Closed-walk bounds for the Γ-matrix Kitaev model on the square-octagon lattice with the diameters of its octagons, K = (1, 2, 3)

Spins 3/2, each with five anticommuting Hermitian matrices Γ that square to 1, sit on the infinite square-octagon lattice with the diameters of its octagons. Its 2D cell has four sites (A1 to A4), and A4(0,−1) is A4 shifted by (0,−1) cells. Each cell's ten bonds form three symmetry classes:
class 1, K₁ = 1: A1–A2, A1–A3, A2–A4, A3–A4 (making squares)
class 2, K₂ = 2: A1–A4(0,−1), A2–A3(1,0) (making dimers)
class 3, K₃ = 3: A1–A4(1,−1), A1–A4(−1,−1), A2–A3(1,1), A2–A3(1,−1) (diameters, making chains)
A site uses a different Γ for each of its bonds in H = Σ K ΓᵢΓⱼ. Bound the ground-state energy per site, e, without assuming a flux sector.

Bounds are rounded outwards (lower ones down, upper ones up). Gaps come from the printed bounds.

Kitaev's mapping turns H into free Majorana fermions with conserved bond signs uᵢⱼ = −uⱼᵢ = ±1. For the best signs, e = −⟨|ε|⟩/2, averaged over the eigenvalues ε of Mᵢⱼ = iKuᵢⱼ. Row sums show |ε| ≤ 10. The moments μₙ = ⟨εⁿ⟩ count closed walks, and odd loops cancel against their reverses. Let w₁, w₂, w₃, w₄, w₅, w₆ be the mean product of iu around these loops, from −1 (π flux) to 1:
w₁: A1–A4(0,−1)–A1(1,0)–A4(1,−1), two squares a cell
w₂: A1–A2–A3(1,−1)–A4(1,−1), two squares a cell
w₃: A1–A2–A4–A3, one square a cell
w₄: A1–A4(0,−1)–A1(1,0)–A4(2,−1)–A1(2,0)–A4(1,−1), two hexagons a cell
w₅: A1–A2–A3(1,−1)–A4(1,−1)–A1(1,0)–A4(0,−1), four hexagons a cell
w₆: A1–A3–A4–A2–A3(1,−1)–A4(1,−1), four hexagons a cell
With ΣK² = 24 at A1,
  μ₂ = 24
  μ₄ = 972 + 144w₁ + 36w₂ + 2w₃
  μ₆ = 46248 + 15120w₁ + 4104w₂ + 276w₃ + 1944w₄ + 432w₅ + 108w₆
  μ₈ = 2395250 + 1217952w₁ + 353520w₂ + 27128w₃ + 269568w₄ + 72000w₅ + 17712w₆ + 85960v
where −1 ≤ v ≤ 1 averages the 161 further loops a cell that 8 steps can trace.

Cauchy–Schwarz gives e ≥ −√μ₂/2 ≥ −2.4495. An even polynomial that touches t = |ε| from above at 4 and 6 uses more:
  71424 + 9328t² − 128t⁴ + t⁶ − 48000t = (t − 4)²(t − 6)²(124 + 20t + t²) ≥ 0.
Averaging gives 48000⟨|ε|⟩ ≤ 217128 − 3312w₁ − 504w₂ + 20w₃ + 1944w₄ + 432w₅ + 108w₆, which is at most 223448, at w₁ = −1, w₂ = −1, w₃ = 1, w₄ = 1, w₅ = 1 and w₆ = 1. So e ≥ −27931/12000 > −2.3276.

For a trial sector, take u = 1 along each bond as listed, but −1 on A2–A4, A1–A4(1,−1) and A2–A3(1,−1), repeated in every cell. Then w₁ = −1, w₂ = −1, w₃ = −1, w₄ = 1, w₅ = 1 and w₆ = 1, and this sector has μ₄ = 790 and μ₆ = 29232. Hölder's inequality gives e ≤ −√(μ₂³/μ₄)/2 ≤ −2.0915, and polynomials under |ε| of degree 8 and 60 give −2.2432 and −2.3014. An uncertified band sum is −2.3015.

Any even polynomial above |ε| on [0, 10] bounds e from below once every loop is given its worst flux. A linear program picks one of each degree, and Sturm's theorem checks it. The last two columns describe the uncertified optimum, and like the gap they use the loop relations.
degree | loop types | e ≥ | with loop relations | relative gap to −2.3014 | touches at t | w₁, w₂, w₃, w₄
2 | 0 | −2.4495 | −2.4495 | 6.4% | 4.9 | –
4 | 3 | −2.3978 | −2.3978 | 4.2% | 4.6, 10.0 | −1, −1, −1
6 | 6 | −2.3205 | −2.3192 | 0.77% | 3.1, 6.2 | −1, −1, −1, 1
8 | 40 | −2.3205 | −2.3154 | 0.61% | 3.0, 6.1, 10.0 | −1, −1, −1, 1
10 | 213 | −2.3205 | −2.3061 | 0.20% | 2.6, 5.3, 6.7 | −0.99, −0.99, −0.99, 1
Loops of types 2 and 3 merge into one of type 6, whose sign is their product. That relation requires −w₂ + w₃ + w₆ ≤ 1. Without the relations, the optimum at degree 6 has w₂ = −1, w₃ = 1 and w₆ = 1, which makes the left side 3.

The best lower bound is the table's entry for degree 10 with loop relations, from a separate polynomial that isn't printed. So −2.3061 ≤ e ≤ −2.3014. At degree 10 with the loop relations, w₁ ≥ −0.9 would force e ≥ −2.3012, so over 95% of those squares have π flux; and w₂ ≥ −0.58 would force e ≥ −2.3012, so over 79% of those squares have π flux. The 0.0047 between the bounds is too wide for this energy argument to fix the sign of w₃. Only w₁, w₂ and w₃ were tested in this way.